CO₃²⁹⁺ as a kite: a lower bound from the local energy of a combination of Slater functions

An electron moves around these fixed nuclei, with positions (x, y, z) in bohr:
  1: charge 6 at (0.295, 0, 0)
  2: charge 8 at (−0.137, 0, 0)
  3: charge 8 at (0.007, 0.144, 0)
  4: charge 8 at (0.007, −0.144, 0)
E is the ground-state energy. In atomic units, without the constant repulsion between the nuclei, H = −∇²/2 + V, where V is the sum over the nuclei of −(charge)/(distance from the nucleus). Write Δ for ∇².
A variational calculation with many Gaussians gives E ≈ −134.0 (computed). The task is to prove a lower bound without a basis set.

Terms that are alike share a coefficient, and are written as sums:
  Σ is over all the nuclei
  Σ_A is over nucleus 1
  Σ_C is over nuclei 3 and 4
  Σ_K is over the pairs (2, 3) and (2, 4), 0.20 apart
  Σ_L is over the pairs (1, 3) and (1, 4), 0.32 apart
  Σ_M is over the pair (3, 4), 0.29 apart
  Σ_N is over the pair (1, 2), 0.43 apart
  Σ_T is over the triple (2, 3, 4)
  Σ_U is over the triples (1, 2, 3) and (1, 2, 4)
Inside a sum, a, b and d are the electron's distances from the first, second and third nucleus. So |∇a| = 1 and Δa = 2/a, and c = ∇a·∇b is the cosine of the angle between the directions to the two nuclei. Also r² = x² + y² + z².

For a positive function P, which may have cusps but no kink across a surface, the local energy of φ = P is
  W = Hφ/φ = V − ΔP/(2P).
For any state ψ, integration by parts gives ⟨ψ|H − W|ψ⟩ = ∫|∇ψ − ψ∇φ/φ|²/2 ≥ 0, so E ≥ inf W (Barta's inequality). If P is a linear combination of fixed functions, W ≥ a given bound is one linear constraint on the coefficients for each point, so the best bound comes from linear programs, and needs no integrals. Only a few constraints are active. Adding a multiple of f to P changes W at the rate ((V − W)f − Δf/2)/P. The sum of these rates, weighted by the active constraints' Lagrange multipliers, is the rate at which the best bound starts to change, so it gives the coefficient's sign. The exception is an f that outgrows P far away, as a negative coefficient would then make P negative. Limits are for ε → 0⁺. Where W diverges, the constraint is that its leading coefficient is not negative, and the rates are those of that coefficient. The rates use the printed coefficients. Multipliers and optimized values are only computed. The multipliers add up to 1, apart from those where W diverges, and negligible ones are left out. “Proved” means that P > 0 and W ≥ the bound were verified for all configurations by interval arithmetic on boxes, with 1/r as a coordinate far away, and with each pole bounded through its coefficient. Proved bounds are rounded down, and the gaps and their percentages come from the bounds and E as printed.

Far away, W tends to −k²/2 if P falls off as exp(−kr), so the bound can only approach E if k ≤ √(−2E) ≈ 16.4. Start with equal orbitals on all the nuclei, P = Σ(exp(−14a)). At a nucleus, W has a pole with coefficient 14/P minus the charge. For one nucleus of each kind:
  nucleus 1: P ≈ 1.024, coefficient 7.672
  nucleus 2: P ≈ 1.118, coefficient 4.522
  nucleus 3: P ≈ 1.087, coefficient 4.879
No pole is negative, and E ≥ −191 is proved, which leaves a gap of 57 to the computed E. W is lowest at (−0.01, 0, 0), 0.13 from nucleus 2, which is constraint (1).

Each new term comes from a scan of simple ones, with exponents and constants sized from the variational calculation. Every candidate in turn is added, with all the coefficients roughly optimized, and is set aside if that fails or makes them very large. One of the rest is picked by how close its bound comes to the computed E, with a penalty for a long formula. The other candidates shown are sampled afterwards, favouring those that gain, but leaving out any that beat it or nearly tie. Pairs of the candidates shown are tried too, though some may be skipped. A pair is kept only if it looks clearly better than those tried that include the term picked and have no tiny coefficient. These tries are reported only when they are adopted.

Round 1. About 130 candidates are tried for a term βf, including these:
  f = Σ_L((a² − b²) exp(−20a)), Δf = Σ_L((−120a + 40b²/a + 400a² − 400b² + 80bc) exp(−20a)).
  f = Σ_K((a − b)² exp(−7a − 7b)), Δf = Σ_K((4(a − b)/a − 14(a − b)²/a − 4(a − b)/b − 14(a − b)²/b + 4(1 − c) + 98(1 + c)(a − b)²) exp(−7a − 7b)).
  f = Σ_U(exp(−4.7a − 4.7b − 4.7d)).
  f = Σ_M((a − b) exp(−14a) + (b − a) exp(−14b)), Δf = Σ_M((2/a − 2/b − 56 + 28b/a + 196a − 196b + 28c) exp(−14a) + (−2/a + 2/b − 56 + 28a/b − 196a + 196b + 28c) exp(−14b)).
With all the coefficients optimized again:
  f | rate at (1) | best β | bound
  Σ_L((a² − b²) exp(−20a)) | 0.017 | no gain (meaning under about 1% of what is left to gain)
  Σ_K((a − b)² exp(−7a − 7b)) | −1.5 | −26 | −172
  Σ_U(exp(−4.7a − 4.7b − 4.7d)) | 21 | 11 | −151
  Σ_M((a − b) exp(−14a) + (b − a) exp(−14b)) | 16 | 1.9 | −163
Keep Σ_U(exp(−4.7a − 4.7b − 4.7d)), so that P = Σ(exp(−14a)) + β Σ_U(exp(−4.7a − 4.7b − 4.7d)).
With β = 10, E ≥ −151.3 is proved, which leaves a gap of 17.
At the optimum, the active constraint is:
  (1) (−0.127, 0.081, 0), 0.082 from nucleus 2: multiplier 1

Round 2. About 130 candidates are tried for a term γf, including these:
  f = Σ_A(a³ exp(−14a)), Δf = Σ_A((12a − 112a² + 196a³) exp(−14a)). It outgrows P far away, so γ ≥ 0.
  f = Σ_T(exp(−4.7a − 4.7b − 4.7d)).
  f = Σ_N((a² − b²) exp(−20a)), Δf = Σ_N((−120a + 40b²/a + 400a² − 400b² + 80bc) exp(−20a)).
  f = Σ_L(exp(−7a − 7b)), Δf = Σ_L((−14/a − 14/b + 98 + 98c) exp(−7a − 7b)).
With all the coefficients optimized again:
  f | rate at (1) | best γ | bound
  Σ_A(a³ exp(−14a)) | −0.0074 | no gain
  Σ_T(exp(−4.7a − 4.7b − 4.7d)) | 1.8 | 7.2 | −141.0
  Σ_N((a² − b²) exp(−20a)) | −0.0029 | no gain
  Σ_L(exp(−7a − 7b)) | −1.6 | −1.6 | −148.8
Keep Σ_T(exp(−4.7a − 4.7b − 4.7d)), so that P = Σ(exp(−14a)) + β Σ_U(exp(−4.7a − 4.7b − 4.7d)) + γ Σ_T(exp(−4.7a − 4.7b − 4.7d)).
With γ = 7 and β = 2, E ≥ −141.2 is proved, which leaves a gap of 7.2.
At the optimum, the active constraints are:
  (1) (−0.16, 0.07, 0), 0.074 from nucleus 2: multiplier 0.44
  (2) (−0.1, 0.16, 0), 0.11 from nucleus 3: multiplier 0.39
  (3) (0.12, 0.12, 0), 0.12 from nucleus 3: multiplier 0.17

Round 3. So far k = 14. Try other values in P = Σ(exp(−ka)) + β Σ_U(exp(−ka/3 − kb/3 − kd/3)) + γ Σ_T(exp(−ka/3 − kb/3 − kd/3)), with k/3 rounded up to two digits, optimizing the coefficients for each:
  k = 11: −159.7
  k = 13: −142.0
  k = 14: −141.0
  k = 15: −145.4
  k = 16: −154.8
So k stays at 14.

So far, P = Σ(exp(−14a)) + 2 Σ_U(exp(−4.7a − 4.7b − 4.7d)) + 7 Σ_T(exp(−4.7a − 4.7b − 4.7d))
gives E ≥ −141.2. The gap is 5.4% of the binding energy, −E.

The search went further. Those steps are left out, as each gained little or was not proved, but they did lead to a better bound. The best one proved is E ≥ −138.1, which leaves a gap of 4.1, and comes from
  P = Σ(exp(−14a)) + 1.7 Σ_U(exp(−4.7a − 4.7b − 4.7d)) + 7.3 Σ_T(exp(−4.7a − 4.7b − 4.7d)) − 2 exp(−20√(0.02 + r²)) − 0.2 Σ_C(exp(−20a)) − 2.7z² exp(−14√(0.05 + r²))/(0.05 + r²) − 0.9 Σ_A(exp(−14a)).